A sum of squares for the transverse-field Ising model on a wheel with five spokes

Each site has a spin ½ with Pauli matrices X, Y, Z, and a string is a product of these. Enclose the lowest eigenvalue E₀ of
  (a) H = −2Z₁Z₂ − 2Z₁Z₅ − 2Z₁Z₆ − 2Z₂Z₃ − 2Z₂Z₆ − 2Z₃Z₄ − 2Z₃Z₆ − 2Z₄Z₅ − 2Z₄Z₆ − 2Z₅Z₆ − 3X₁ − 3X₂ − 3X₃ − 3X₄ − 3X₅ − X₆
  (b) H = −2Z₁Z₂ − 2Z₁Z₅ − Z₁Z₆ − 2Z₂Z₃ − Z₂Z₆ − 2Z₃Z₄ − Z₃Z₆ − 2Z₄Z₅ − Z₄Z₆ − Z₅Z₆ − 4X₁ − 4X₂ − 4X₃ − 4X₄ − 4X₅ − X₆

Bounds are rounded outwards (lower ones down, upper ones up). Unless stated otherwise, percentages come from the rounded numbers as printed.

(a) Giving each term its own lowest eigenvalue, E₀ ≥ −36. The aim is to write the energy as a constant plus squares A†A, whose means cannot be negative. H is unchanged by the site permutations (1 2 3 4 5) and (1 2)(3 5). Average the ground state over the group that these generate, and write ≃ between operators that then have equal means. Then H ≃ −10Z₁Z₂ − 10Z₁Z₆ − 15X₁ − X₆. In A†A, two strings with real coefficients leave a cross term only if they commute, and a relative factor i reverses that. Take
  A₁ = 3 − Z₃Z₄ + 3Z₃Z₆ − 7Z₄Z₆ + 2X₄ + 6iY₄Z₆
    A₁†A₁ = 108 − 48Z₃Z₄ + 32Z₃Z₆ − 72Z₄Z₆ − 72X₄ ≃ 108 − 48Z₁Z₂ − 40Z₁Z₆ − 72X₁
Let W = 5A₁†A₁, and compare it with the energy term by term:
operator | coefficient in W | in 24H
Z₁Z₂ | 5·(−48) = −240 | −240
Z₁Z₆ | 5·(−40) = −200 | −240
X₁ | 5·(−72) = −360 | −360
X₆ | 0 | −24
1 | 5·108 = 540 | 0
So 24H ≃ W − 540 − 40Z₁Z₆ − 24X₆. As ⟨W⟩ ≥ 0 and no string's mean exceeds 1 in size, E₀ ≥ (−540 − 40 − 24)/24 = −151/6 ≥ −25.1667.

For an upper bound, take these blocks side by side (unnormalized, with Z = 1 on ↑):
  |↑⟩ + 4|↓⟩ on site 1, with ⟨X₁⟩ = 8/17, ⟨Z₁⟩ = −15/17
  |↑⟩ + 4|↓⟩ on site 2, with ⟨X₂⟩ = 8/17, ⟨Z₂⟩ = −15/17
  |↑⟩ + 4|↓⟩ on site 3, with ⟨X₃⟩ = 8/17, ⟨Z₃⟩ = −15/17
  |↑⟩ + 4|↓⟩ on site 4, with ⟨X₄⟩ = 8/17, ⟨Z₄⟩ = −15/17
  |↑⟩ + 4|↓⟩ on site 5, with ⟨X₅⟩ = 8/17, ⟨Z₅⟩ = −15/17
  |↓⟩ on site 6, with ⟨X₆⟩ = 0, ⟨Z₆⟩ = −1
A term's mean is the product of its parts' means in the blocks. This gives ⟨H⟩ = −2·(−15/17)·(−15/17) − 2·(−15/17)·(−15/17) − 2·(−15/17)·(−1) − 2·(−15/17)·(−15/17) − 2·(−15/17)·(−1) − 2·(−15/17)·(−15/17) − 2·(−15/17)·(−1) − 2·(−15/17)·(−15/17) − 2·(−15/17)·(−1) − 2·(−15/17)·(−1) − 3·(8/17) − 3·(8/17) − 3·(8/17) − 3·(8/17) − 3·(8/17) = −6840/289 ≤ −23.6678.

Hence −25.1667 ≤ E₀ ≤ −23.6678, a gap of 6.3% of the trial energy's depth below the spectrum's mean (at 0). Numerically (uncertified) E₀ ≈ −23.8580, so the lower bound has 87% of the slack.

(b) Term by term, E₀ ≥ −36. Average as before. Then H ≃ −10Z₁Z₂ − 5Z₁Z₆ − 20X₁ − X₆. Take
  A₁ = 10 − 2Z₁Z₂ − 2Z₁Z₅ − 2Z₁Z₆ + 2Z₂Z₆ − 2Z₅Z₆ − 7X₁ + 2iY₅Z₆
    A₁†A₁ = 173 − 48Z₁Z₂ − 32Z₁Z₅ − 40Z₁Z₆ + 48Z₂Z₆ − 32Z₅Z₆ − 140X₁ − 8Z₁X₅Z₆ − 28X₁Z₂Z₆ + 28X₁Z₅Z₆ − 8X₅ ≃ 173 − 80Z₁Z₂ − 24Z₁Z₆ − 148X₁ − 8Z₁X₂Z₆
  A₂ = 2Z₁Z₂ − 2Z₁Z₆ − iY₁Z₂ + iZ₁Y₆
    A₂†A₂ = 10 − 8Z₂Z₆ − 4X₁ + 4X₁Z₂Z₆ − 4X₆ ≃ 10 − 8Z₁Z₆ − 4X₁ + 4Z₁X₂Z₆ − 4X₆
Let W = A₁†A₁ + 2A₂†A₂:
operator | in W | in 8H
Z₁Z₂ | −80 | −80
Z₁Z₆ | −24 + 2·(−8) = −40 | −40
X₁ | −148 + 2·(−4) = −156 | −160
X₆ | 2·(−4) = −8 | −8
Z₁X₂Z₆ | −8 + 2·4 = 0 | 0
1 | 173 + 2·10 = 193 | 0
So 8H ≃ W − 193 − 4X₁. Thus E₀ ≥ (−193 − 4)/8 = −197/8 = −24.625.

For an upper bound, take these blocks side by side:
  7|↑↑⟩ + 3|↑↓⟩ + 3|↓↑⟩ + 2|↓↓⟩ on sites 1 and 2, with ⟨X₁⟩ = ⟨X₂⟩ = 54/71, ⟨Z₁⟩ = ⟨Z₂⟩ = 45/71, ⟨Z₁Z₂⟩ = 35/71
  7|↑↑⟩ + |↑↓⟩ + 3|↓↑⟩ + |↓↓⟩ on sites 3 and 6, with ⟨X₃⟩ = 11/15, ⟨Z₃⟩ = ⟨Z₃Z₆⟩ = 2/3, ⟨X₆⟩ = 1/3, ⟨Z₆⟩ = 14/15
  7|↑↑⟩ + 3|↑↓⟩ + 3|↓↑⟩ + 2|↓↓⟩ on sites 4 and 5, with ⟨X₄⟩ = ⟨X₅⟩ = 54/71, ⟨Z₄⟩ = ⟨Z₅⟩ = 45/71, ⟨Z₄Z₅⟩ = 35/71
This gives ⟨H⟩ = −2·(35/71) − 2·(45/71)·(45/71) − (45/71)·(14/15) − 2·(45/71)·(2/3) − (45/71)·(14/15) − 2·(2/3)·(45/71) − 2/3 − 2·(35/71) − (45/71)·(14/15) − (45/71)·(14/15) − 4·(54/71) − 4·(54/71) − 4·(11/15) − 4·(54/71) − 4·(54/71) − 1/3 ≤ −22.9339.

Hence −24.625 ≤ E₀ ≤ −22.9339, a gap of 7.4% of the trial energy's depth below the spectrum's mean (at 0). Numerically E₀ ≈ −23.6633, so the lower bound has 57% of the slack. Of the unrounded lower bound's slack in the ground state, in shares rounded to add up, the squares in turn hold 53%, 38%, and the leftover terms 9%.